Ground-state bootstrap of coupled anharmonic modes

On the whole of ℝ², with ħ = 1, H = ½(p_x² + p_y²) + V and
  V = 0.5x² + x⁴ + 0.25y⁴ − 0.25x²y² − xy².
Bound the ground energy E₀ on both sides.

Bounds, including derived ones, are rounded outwards (lower ones down, upper ones up). Widths and growth factors come from the printed numbers, and keep two significant digits.

The ground state is invariant under y → −y. The partial derivatives of V are
  V_x = 4x³ − 0.5xy² − y² + x
  V_y = −0.5x²y + y³ − 2xy
Stationarity, ⟨[H, O]⟩ = 0, gives
  O = xp_x: ⟨p_x²⟩ = 4⟨x⁴⟩ − 0.5⟨x²y²⟩ − ⟨xy²⟩ + ⟨x²⟩
  O = yp_y: ⟨p_y²⟩ = −0.5⟨x²y²⟩ + ⟨y⁴⟩ − 2⟨xy²⟩
  O = p_x: 4⟨x³⟩ − 0.5⟨xy²⟩ − ⟨y²⟩ + ⟨x⟩ = 0
So E₀ = ⟨ε⟩, with ε = 3x⁴ − 0.75x²y² + 0.75y⁴ − 2.5xy² + x².

Every state has ⟨O†O⟩ ≥ 0, and the ground state also has ⟨O†[H, O]⟩ ≥ 0, as O cannot lower its energy. For O = ∂_x + W, with a polynomial W, these are ⟨P⟩ ≥ 0 and ⟨N⟩ ≥ 0, where
  P = xV_x + W² − W_x, N = ½V_xx − 2WV_x + 0.5|∇W|², and likewise in the other variables.

From below:
  O = ∂_x + 0.2 + 1.3x + 0.5x² − 0.7y²: P₁ = 4.25x⁴ − 1.2x²y² + 0.49y⁴ + 1.3x³ − 2.82xy² + 2.89x² − 0.28y² − 0.48x − 1.26
  O = ∂_y + 0.6y − 0.1xy: P₂ = −0.49x²y² + y⁴ − 2.12xy² + 0.36y² + 0.1x − 0.6
  ε − 0.5P₁ − 0.5P₂ = 0.875x⁴ + 0.095x²y² + 0.005y⁴ − 0.65x³ − 0.03xy² − 0.445x² − 0.04y² + 0.19x + 0.93
This equals 0.81 + vᵀGv, where the positive pivots of G's Gaussian elimination show that it is a sum of squares:
  v = (y², x², x, 1), G = [0.005, 0.0475, −0.015, −0.02; 0.0475, 0.875, −0.325, −0.3; −0.015, −0.325, 0.155, 0.095; −0.02, −0.3, 0.095, 0.12], pivots ≈ 0.0050, 0.42, 0.031, 0.0066
Hence E₀ ≥ 0.81.

From above:
  O = ∂_x + 3.3x: N₃ = −26.4x⁴ + 3.3x²y² + 6.6xy² − 0.6x² − 0.25y² + 5.945
  O = ∂_y + 2.3y: N₄ = 2.3x²y² − 4.6y⁴ + 9.2xy² − 0.25x² + 1.5y² − x + 2.645
  −ε − 0.14N₃ − 0.18N₄ − 0.01V_x = 0.696x⁴ − 0.126x²y² + 0.078y⁴ − 0.04x³ − 0.075xy² − 0.871x² − 0.225y² + 0.17x − 1.3084
This equals −1.97 + vᵀGv:
  v = (y², x², x, 1), G = [0.078, −0.063, −0.0375, −0.1125; −0.063, 0.696, −0.02, −0.46; −0.0375, −0.02, 0.049, 0.085; −0.1125, −0.46, 0.085, 0.6616], pivots ≈ 0.078, 0.65, 0.027, 0.024
Hence E₀ ≤ 1.97.

Give weight 1 to x and y and weight 2 to each momentum. Both conditions, for all O up to a total weight, and stationarity, for products of two such O, form a semidefinite program in the moments. Its least and greatest ⟨H⟩ bound E₀, and its duals are checked exactly. The width between the bounds is relative to the zero-point energy, E₀ − min V ≈ 1.32.

constraints | free moments | lower | upper | width | seconds
⟨V⟩ with position moments only | 8 | −0.1956 | none | — | 0.02
weight 2, without ⟨O†[H, O]⟩ ≥ 0 | 7 | 0.83 | none | — | 0.03
weight 2 (8 operators) | 10 | 0.83 | 1.82 | 0.75 | 0.04
weight 3 (16 operators) | 20 | 1.1125 | 1.188 | 0.057 | 0.07
weight 4 (30 operators) | 30 | 1.120524 | 1.1225 | 0.0015 | 0.2
weight 5 (50 operators) | 48 | 1.12060920 | 1.1206165 | 5.5×10⁻⁶ | 0.6
weight 6 (80 operators) | 65 | 1.12060947 | 1.12060952 | 3.8×10⁻⁸ | 2

Trial states give E₀ ≤ 1.160 (Hartree product) and E₀ ≤ 1.12060948 (44 oscillator states a variable). The bootstrap's upper bound passes the first at weight 4.

With constraints left out at weight 4, each bound's distance from the opposite end of the best interval, [1.12060947, 1.12060948], grows by the factor in brackets:

restriction | lower | upper
momenta appear in no product | 1.100 (×240) | 1.76 (×340)
⟨O†O⟩ only without momenta | 0.80 (×3800) | 1.23 (×58)
⟨O†[H, O]⟩ ≥ 0 only to weight 3, stationarity kept | 1.1128 (×91) | 1.185 (×34)
⟨O†O⟩ only to weight 3 | 1.1173 (×39) | 1.151 (×16)
no O of weight 4 acts on x | 1.1172 (×40) | 1.160 (×21)

The same constraints bound other means. The further columns are uncertified.

mean of | certified at weight 4 | a loose optimum at weight 2, without ⟨O†[H, O]⟩ ≥ 0 | Hartree product state
x | [0.1675, 0.1696] | 0.19 | 0.15
x² | [0.3004, 0.3022] | 0.37 | 0.28
y² | [0.5972, 0.6037] | 0.89 | 0.53
x²y² | [0.2261, 0.2301] | 0.33 | 0.15
x⁴ | [0.2445, 0.2459] | 0.19 | 0.21
p_x² | [0.9806, 0.9820] | 0.76 | 0.98

The covariance of x² and y² is in [0.0436, 0.0508], so they are correlated. O = y + 0.23xy − 0.05y³ has zero mean, ⟨O[H, O]⟩ ≤ 0.4772 and ⟨O²⟩ ≥ 0.595, so E₁ − E₀ ≤ 0.803 (diagonalization gives 0.793). The harmonic approximation min V + ½Σω, with min V ≈ −0.196 and ω ≈ 1.10, 3.05, gives 1.879, which is provably too high.